Grand potential of free fermions on the edge-decorated diamond lattice with two types of bond at T = 1

The infinite edge-decorated diamond lattice has sites A to F in each cell (r₁,r₂,r₃). With a bare letter meaning cell 0, the bonds of type 1 are the translates of A–B, A–F(0,0,−1), B–C, B–D, C–F(0,−1,0) and D–F; those of type 2 are the translates of B–E(−1,0,0) and E–F. Spinless fermions hop with the one-particle matrix h, whose elements are −2 on type 1 and −1 on type 2, with site energies −1 on A, C, D, E and 1 on B, F measured from the chemical potential. With Boltzmann's constant 1, bound W = −1/6 − T ln 2 − Ω, where Ω is the grand potential per site.

Bounds are rounded outwards (lower ones down, upper ones up), and the gaps between them come from the printed numbers. The factor by which the site weights grow is rounded up to a multiple of 1/2.

Over h's eigenvalues ε, Ω = ⟨ε⟩/2 − T⟨ln 2cosh(ε/2T)⟩. So W is the mean of g(x) = ln cosh((1/2)√x) over the spectrum of x = h². As a sum of T ln(1 + x/ν²) over Matsubara frequencies ν, g has derivatives of alternating sign. The absolute entries of h map the site weights (3, 4, 3, 3, 2, 4) to (19, 24, 19, 19, 10, 24), at most 13/2 times as much, so x ≤ 169/4. The site energies anticommute with the hopping, so x ≥ 1.

Summing the squares in a row of hᵏ gives the diagonal of h²ᵏ.
At A, C and D, h²: 2×2² + 1² = 9; h⁴: 9² + 4×4² + 2×2² = 153; h⁶: 2×36² + 9² + 4×8² + 4×4² + 4×2² = 3009; h⁸: 153² + 4×92² + 2×40² + 8×16² + 4×8² + 6×4² = 62865.
At B and F, h²: 3×2² + 2×1² = 14; h⁴: 14² + 3×4² + 1² = 245; h⁶: 3×36² + 15² + 14² + 6×8² + 6×4² + 3×2² + 1² = 4802; h⁸: 245² + 3×112² + 28² + 6×16² + 6×4² = 100073.
At E, h²: 3×1² = 3; h⁴: 3² + 6×2² = 33; h⁶: 2×15² + 6×4² + 3² + 6×2² = 579; h⁸: 6×40² + 33² + 12×8² + 6×4² = 11553.

For k = 0, 1, …, the moments mₖ = ⟨xᵏ⟩ begin 1, 29/3, 491/3, 9605/3, 200147/3, 4329389/3, 96076475/3, 2173847957/3. The means of (169/4 − x)xᵏ begin 391/12, 979/4, 14853/4, 274219/4, 5502429/4, 115786947/4. Those of (x − 1)xᵏ begin 26/3, 154, 3038, 63514, 1376414, 30582362, and with both factors 1273/6, 6937/2, 129683/2, 2614105/2.

A Gauss, Radau or Lobatto rule replaces the spectrum by a few weighted nodes with the same moments up to order K, fixing none, one or both ends of x's range as nodes. The others are the roots of a polynomial that is orthogonal under the weight which vanishes at those ends. The rule integrates a Hermite interpolant of g, whose remainder has one sign, so rules with a node at 1 give lower bounds and the others upper bounds.
K = 1: Lobatto gives (391/495) g(1) + (104/495) g(169/4) ≈ 0.0949 + 0.5375, so W ≥ 0.632.
   Gauss gives g(29/3), so W ≤ 0.906.
K = 2: Radau gives (158/327) g(1) + (169/327) g(231/13) ≈ 0.0580 + 0.7386, so W ≥ 0.796.
   Radau gives 0.9380 g(2937/391) + 0.06204 g(169/4) ≈ 0.694 + 0.159, so W ≤ 0.853.
K = 3: Lobatto gives 0.4548 g(1) + 0.53369 g(16.348) + 0.01153 g(169/4) ≈ 0.0546 + 0.7183 + 0.0295, so W ≥ 0.8024.
   Gauss, from the roots of 79x² − 1822x + 4683, gives 0.608620 g(2.94675) + 0.391380 g(20.1165) ≈ 0.2011 + 0.6108, so W ≤ 0.8119.
K = 4: Radau, from the roots of 245x² − 7744x + 51723, gives 0.38356 g(1) + 0.34514 g(9.5868) + 0.27130 g(22.021) ≈ 0.04607 + 0.31035 + 0.45098, so W ≥ 0.8074.
   Radau, from the roots of 366525x² − 7949546x + 17943297, gives 0.5756 g(2.559) + 0.4212 g(19.13) + 0.003228 g(169/4) ≈ 0.1673 + 0.6344 + 0.0083, so W ≤ 0.8100.
K = 5: Lobatto, from the roots of 152357x² − 4624432x + 29037483, gives 0.37505 g(1) + 0.32866 g(8.8730) + 0.295749 g(21.4796) + 0.00054080 g(169/4) ≈ 0.04505 + 0.27799 + 0.48320 + 0.00138, so W ≥ 0.80762.
   Gauss, from the roots of 6361x³ − 232647x² + 2125763x − 2838285, gives 0.46186 g(1.6046) + 0.315072 g(12.2274) + 0.22307 g(22.742) ≈ 0.08704 + 0.34188 + 0.37916, so W ≤ 0.80808.

Gaps are relative to the last row's midpoint, W ≈ 0.808, and K = 9 is skipped.
K | W ≥ | W ≤ | gap/W
6 | 0.80781 | 0.80796 | 0.019%
7 | 0.807827 | 0.807853 | 0.0032%
8 | 0.8078402 | 0.8078477 | 0.00093%
10 | 0.80784167 | 0.80784219 | 6.4×10⁻⁵%
These rules and 14 exact moments took 0.9 s. The high-temperature series begins with about 1.2083 − 0.85243 + 1.1117 − 1.7581 ≈ −0.2905, with growing terms from the second on. At K = 8, knowing only x ≤ 169/2 gives W ≤ 0.8078498, and having no ceiling W ≤ 0.8078523, which multiply the gap by 1.3 and 1.6. A floor of 0 in place of 1 gives W ≥ 0.8078352, which multiplies it by 1.7.

The derivatives of ½√x tanh(√x/2T) and of √x alternate too. At K = 10, the first gives the energy −1.3705492 ≤ ⟨H − μN⟩ ≤ −1.3705438 per site, hence for the entropy s = (⟨H − μN⟩ − Ω)/T, 0.2971063 ≤ s ≤ 0.2971123. The second gives −1.53435 ≤ Ω ≤ −1.53392 at T = 0.